Relaxation rate of a birth–death process with stimulated and spontaneous emission

A count n = 0, 1, 2, … rises by one at rate b(n) = n(n − 1) + (n + 1) (pairwise autocatalysis + stimulated and spontaneous emission) and falls by one at rate d(n) = 0.05n(n − 1)(n − 2) + 0.1n(n + 6) (three-body loss + recombination with an excess partner). Bound the generator's gap Δ, with no cut-off on n.

Bounds are rounded outwards (lower ones down, upper ones up), and the constant B in Hardy's inequality is rounded up. Percentages come from the printed bounds.

For any observable f, the differences f(n+1) − f(n) decay under a tridiagonal matrix whose row n is −d(n), a(n) = b(n) + d(n+1), −b(n+1). Constants drop out, so its lowest level is Δ. A positive trial vector with successive ratios v(n) gives Chen's Barta-type bound Δ ≥ inf κ(n), κ = a(n) − d(n)/v(n−1) − b(n+1)v(n).
With v = 1, κ = 0.15n² − 1.95n − 0.3, and runs −0.3, −2.1, −3.6, −4.8, −5.7, −6.3, −6.6, −6.6, −6.3, …. Its least value is at n = 6, and gives no bound.

From π(n+1)/π(n) = b(n)/d(n+1), the equilibrium π runs 0.000092, 0.00013, 0.00016, 0.00027, 0.00053, 0.0011, 0.0021, 0.0039, 0.0070, 0.0118, 0.0186, 0.0275, 0.0383, 0.0502, 0.0622, 0.0730, 0.0812, 0.0858, 0.0864, 0.0830, 0.0763, 0.0671, …, with median 18. Hardy's inequality gives Δ ≥ 1/(4B), where B is the largest product of a tail's probability and the resistance Σ1/(πb) between it and the median. From the unrounded π, the largest on each side are 0.0000922 × 16396 for n ≤ 0 and 0.224 × 0.135 for n ≥ 22. So Δ ≥ 1/(4 × 1.52) ≥ 0.164.

To force κ ≥ x, take p(n) = b(n+1)v(n) from the pivots p(n) = a(n) − x − b(n)d(n)/p(n−1):
n | b | d | a | p at x = 0.51, rounded down | at 0.53, up
0 | 1 | 0 | 1.7 | 1.19 | 1.17
1 | 2 | 0.7 | 3.6 | 1.91 | 1.88
2 | 5 | 1.6 | 8 | 3.3 | 3.22
3 | 10 | 3 | 15.2 | 5.59 | 5.36
4 | 17 | 5.2 | 25.5 | 9.17 | 8.48
5 | 26 | 8.5 | 39.2 | 14.5 | 12.7
6 | 37 | 13.2 | 56.6 | 22.4 | 17.7
7 | 50 | 19.6 | 78 | 33.7 | 22.2
8 | 65 | 28 | 103.7 | 49.1 | 21.2
9 | 82 | 38.7 | 134 | 68.8 | −16.2
10 | 101 | 52 | 169.2 | 92.3 | –
11 | 122 | 68.2 | 209.6 | 118 | –
12 | 145 | 87.6 | 255.5 | 147 | –
13 | 170 | 110.5 | 307.2 | 178 | –
14 | 197 | 137.2 | 365 | 212 | –
15 | 226 | 168 | 429.2 | 249 | –
16 | 257 | 203.2 | 500.1 | 289 | –
17 | 290 | 243.1 | 578 | 333 | –
18 | 325 | 288 | 663.2 | – | –
As p(17) ≥ b(18), continue with v = 1. Then κ(18 + j) − 0.51 ≥ 0.15j² + 3.45j + 12.69 ≥ 0, so Δ ≥ 0.51. The pivot −16.2 shows that a finite block has a level at or below 0.53, so Δ ≤ 0.53.

The same two tests, with x optimized:
pivots kept | tail v | Δ ≥ | Δ ≤ | width over the best upper bound | seconds
4 | 1 | none | 0.690 | – | 0.04
8 | 1 | none | 0.534 | – | 0.04
12 | 1 | none | 0.5223 | – | 0.05
16 | 1 | 0.402 | 0.52086 | 23% | 0.04
20 | 1 | 0.52013 | 0.52057 | 0.085% | 0.05
24 | 1 | 0.520437 | 0.520488 | 0.0098% | 0.04
28 | 1 | 0.520461 | 0.520469 | 0.0015% | 0.04

So 0.520461 ≤ Δ ≤ 0.520469, a width of 0.0015% of the upper bound. Hardy reaches 32% of that bound. The test function n has ⟨b⟩/Var n ≈ 348/21.5, about 31.1 times that bound (uncertified).